Bosons with frustrated hopping on the star lattice at fixed chemical potential: moment bootstrap

Each site of the infinite star lattice (the 3.12.12 tiling, whose triangles are joined by link bonds) holds any number of bosons, n = b†b. A site has 2 triangle bonds and 1 link bond.
H = Σ_triangle (b_i†b_j + h.c.) + ½ Σ_link (b_i†b_j + h.c.) + Σ n_i(n_i − 1) − (5/2) Σ n_i.
Bound e, the lowest energy per site over all particle numbers.

Bounds and proved ranges are rounded outwards (lower ends down, upper ends up). Gaps come from the rounded bounds.

For a first lower bound, dropping (b_i + b_j)†(b_i + b_j) ≥ 0 from every bond leaves n(n − 1) − 5n on each site. For n = 0, 1, 2, … this convex function starts 0, −5, −8, −9, −8, −5, so e ≥ −9.

Trial states give the upper bounds −4.963 from a mean-field product with ⟨n⟩ = 2.32 and |⟨b⟩| = 1.43; −5.035 from a product of clusters of 3 sites.

The bootstrap works with the moments of a large periodic lattice's ground state, which stays a ground state when averaged over the space group, complex conjugation and the global phase. Let 1 be a neighbour of site 0 across a triangle bond and 2 be a neighbour across a link bond, and average over the choices. Then
e = −(5/2)⟨n⟩ + ⟨b†²b²⟩ + 2⟨b₀†b₁⟩ + ½⟨b₀†b₂⟩.
Minimizing this under constraints that the ground state obeys gives a lower bound. For any operators O, the matrix ⟨O†O′⟩ is positive (positivity), and ⟨[H, O]⟩ = 0 (stationarity). As no O can lower the energy, the matrix G(O, O′) = ½⟨O†[H, O′] + O′†[H, O]⟩ is positive too (stability). For example,
G(b, b) = (5/2)⟨n⟩ − 2⟨b†²b²⟩ − 2⟨b₀†b₁⟩ − ½⟨b₀†b₂⟩
G(b†, b†) = −5/2 + (3/2)⟨n⟩ + 2⟨b†²b²⟩ + 2⟨b₀†b₁⟩ + ½⟨b₀†b₂⟩
G(n, n) = −2⟨b₀†b₁⟩ − ½⟨b₀†b₂⟩
G(b², b²) = 3⟨b†²b²⟩ − 4⟨b†³b³⟩ − 4⟨b₀†²b₀b₁⟩ − ⟨b₀†²b₀b₂⟩
G(b†b², b†b²) = ½⟨b†²b²⟩ − (7/2)⟨b†³b³⟩ − 2⟨b†⁴b⁴⟩ − 4⟨b₀†²b₀b₁⟩ − ⟨b₀†²b₀b₂⟩ − 2⟨b₀†³b₀²b₁⟩ − ½⟨b₀†³b₀²b₂⟩
G(b†², b†²) = −6 + 12⟨n⟩ + 21⟨b†²b²⟩ + 4⟨b†³b³⟩ + 8⟨b₀†b₁⟩ + 2⟨b₀†b₂⟩ + 4⟨b₀†²b₀b₁⟩ + ⟨b₀†²b₀b₂⟩
G(b, b†b²) = ½⟨b†²b²⟩ − 2⟨b†³b³⟩ − 2⟨b₀†²b₀b₁⟩ − ½⟨b₀†²b₀b₂⟩

The first rung is positivity for the operators 1, b₀², b₀³, and b, b† and n on site 0 and its 3 neighbours. Later rungs add stationarity and stability, which grow with the moments in use, and these groups of operators with their adjoints (not counting any that the first rung has):
hops (6 operators): b_i†b_j, n_j on bonds at site 0
far (36 operators): b within four steps
two-step (14 operators): b_i†b_k for two-step paths that contain site 0, other than the hops
cubics (32 operators): b_i, n_i b_i, n_i b_j, b_i†b_j² on the hops' bonds
pairs (13 operators): b_i², b_i b_j there
quartics (19 operators): b_i†²b_i², b_i†²b_i b_j, n_i n_j there
integers: ⟨O†(n₀ − m)(n₀ − m − 1)O′⟩ is positive, for m = 0…3 and O of degree 2 or less
Each dual certificate is checked in interval arithmetic. Its residual is controlled by a priori bounds ⟨b†ᵏbᵏ⟩ ≤ 3.5, 8.8, 20, 39, … for k = 1, 2, …, which follow from G(bᵏ, bᵏ) ≥ 0.

Each row keeps the earlier constraints. Where there was a choice, the first column shows the gap that each candidate would leave, and the best was taken. Gaps to −5.035 are relative to the size of the best trial state's hopping energy, which is 3.07.
gap if added | added | moments | largest matrix | e ≥ | gap | seconds (other candidates excluded)
– | first rung | 9 | 5 | −6.251 | 40% | 0.02
– | stationarity and stability | 16 | 5 | −6.251 | 40% | 0.03
hops 14%, far 40%, two-step 27%, cubics 21%, pairs 40%, quartics 32%, integers 31% | hops | 60 | 11 | −5.474 | 14% | 0.05
far 14%, two-step 12%, cubics 13%, pairs 14%, quartics 12%, integers 14% | two-step | 83 | 25 | −5.396 | 12% | 0.06
far 12%, cubics 8.7%, pairs 8.9%, quartics 7.8%, integers 12% | quartics | 187 | 44 | −5.275 | 7.8% | 0.1
far 7.8%, cubics 6.4%, pairs 7.5%, integers 7.8% | cubics | 323 | 44 | −5.231 | 6.4% | 0.4
far 5.9%, pairs 6.4%, integers 6.4% | far | 771 | 44 | −5.217 | 5.9% | 2
pairs 5.9%, integers 5.9% | pairs | 771 | 44 | −5.217 | 5.9% | 2
– | integers | 777 | 44 | −5.216 | 5.9% | 2
The last rung has 129 stationarity equations. Its gap is 9.4% without stability, 8.1% without hops, 7.9% without quartics, 7.9% without two-step, 7.5% without cubics, 6.4% without far, 6.2% without stationarity and still 5.9% without integers or without pairs.

Some optimal moments of the first and last rungs follow. They are uncertified, and quantities at an optimum use their unrounded values. Extremizing a moment on the last rung, with the energy held below the best trial state's, proves a range for it. A dash marks a first-rung moment that isn't in e.
moment | first rung | last rung | proved range
⟨n⟩ | 2.50 | 2.35 | 2.09 to 2.55
⟨b†²b²⟩ | 3.75 | 3.82 | 2.86 to 4.53
⟨b₀†b₁⟩ | −1.25 | −1.06 | −1.15 to −0.88
⟨b₀†b₂⟩ | −2.50 | −2.08 | −2.25 to −1.48
⟨n₀n₁⟩ | – | 5.35 | 4.18 to 6.31
⟨b†³b³⟩ | – | 3.88 | 2.17 to 5.15
At the last optimum, G(b, b†b²)² ≤ G(b, b) G(b†b², b†b²) reads 0.277² ≤ 1.40 × 3.67. The density is strictly between 2 and 3, which excludes a Mott insulator of integer filling. Maximizing e under the same constraints, with no trial state, gives e ≤ −3.538. In all, −5.216 ≤ e ≤ −5.035. Fitted to the last rung's moments, the operator A ≈ b₀ + 0.14n₀b₀ + 0.46 Σ_triangle b_j + 0.74 Σ_link b_j − 0.021n₀ Σ_triangle b_j − 0.24n₀ Σ_link b_j + 0.26 Σ_triangle n_j b_j + 0.071 Σ_link n_j b_j has ⟨A†A⟩ = 0.043 before rounding, against 2.3 for its first term alone, so its square is a nearly tight constraint.

With stationarity, stability, hops, two-step and quartics added, at other chemical potentials:
coefficient of Σ n | e ≥ | trial state's e | ⟨n⟩
−3/2 | −3.18 | −2.96 | 1.44 to 2.12
−2 | −4.16 | −3.93 | 1.70 to 2.38
−3 | −6.52 | −6.26 | 2.21 to 2.89
−7/2 | −7.90 | −7.62 | 2.46 to 3.15